A stack of three layers of electrons and holes

Fermions with the Coulomb interaction fill parallel planes, each with density 1/(πr_s²) and a neutralizing background in that plane, with no tunnelling. In Hartree units, we bound the ground-state energy per particle, ε, for d = 1.5, 4 and 8.

Layer | Height z | Charge | r_s | Flavours | Principal masses
1 | 0 | −1 | 3 | 2 | 2
2 | d | −1 | 3 | 6 | 5, 25
3 | 2d | 1 | 4 | 1 | 0.5

Bounds on ε are rounded outwards (lower ones down, upper ones up). Gaps and the trial's gain come from the printed numbers.

A layer with ν flavours has kinetic energy at least t = 1/(ν m r_s²), and its Fermi sea has the exchange energy −8/(3π√ν r_s), with m the masses' geometric mean and exchange reduced by the ellipse. From above, each layer is independently a sea, a polarized sea or a crystal (a polarized determinant of Gaussians on a triangular lattice). Let x be its share of the particles.

Layer | Share x | t | Exchange | Best state | Kinetic | Potential
1 | 16/41 | 0.0278 | −0.200 | crystal | 0.0704 | −0.3061
2 | 16/41 | 0.00166 | −0.111 | crystal | 0.0316 | −0.3377
3 | 9/41 | 0.1250 | −0.212 | sea | 0.1250 | −0.2122
So Σxt = 0.0389 and ε ≤ −0.230.

From below (Onsager, Lieb–Narnhofer), smear each charge of layer i, and its background, over a ball of radius Rᵢ, and let zᵢⱼ be the layers' distances. By Newton's theorem that can only lower repulsion, and leaves attraction alone if Rᵢ + Rⱼ ≤ zᵢⱼ. The smeared energy is positive, once the self-energies 3x/(5R) are added. A sheet's potential is −2πn|z|, so unsmearing the backgrounds costs xᵢ⟨|zᵢⱼ + h − h′| − zᵢⱼ⟩/r_s,j² for each ordered pair of layers, h and h′ being heights in their balls. Within a layer that's 18xR/(35r_s²). For hollow shells 3/5 and 18/35 become 1/2 and 2/3.

d = 1.5 | 1 | 2 | 3
R | 2.35 | 0.85 | 0.65
R/r_s | 0.78 | 0.28 | 0.16
self-energy | 0.0996 | 0.2755 | 0.2026
own background | 0.0524 | 0.0190 | 0.0046
Opposite charges about touch for 1–3 (2.35 + 0.65 ≤ 3) and 2–3 (0.85 + 0.65 ≤ 1.5). The overlap 1–2 (2.35 + 0.85 > 1.5) costs 0.0067. So ε ≥ 0.0389 − 0.5777 − 0.0760 − 0.0067, which certifies −0.622.

d = 4 | 1 | 2 | 3
R | 3.19 | 2.11 | 1.89
R/r_s | 1.1 | 0.70 | 0.47
self-energy | 0.0734 | 0.1110 | 0.0697
own background | 0.0711 | 0.0471 | 0.0133
Opposite charges about touch for 2–3 (2.11 + 1.89 ≤ 4). The overlap 1–2 (3.19 + 2.11 > 4) costs 0.0002. So ε ≥ 0.0389 − 0.2541 − 0.1315 − 0.0002, which certifies −0.347.

d = 8 | 1 | 2 | 3
R | 3.2 | 3.2 | 4.3
R/r_s | 1.1 | 1.1 | 1.1
self-energy | 0.0732 | 0.0732 | 0.0306
own background | 0.0714 | 0.0714 | 0.0303
No two layers' balls overlap. So ε ≥ 0.0389 − 0.1770 − 0.1731, which certifies −0.312.

ε ≥ | d = 1.5 | d = 4 | d = 8
equal shells | −0.678 (R = 0.75) | −0.345 (R = 2) | −0.328 (R = 2.7)
unequal shells | −0.556 | −0.341 | −0.325
unequal balls | −0.622 | −0.347 | −0.312
best gap/0.269, the trial's gain over Σxt | 121% | 41% | 30%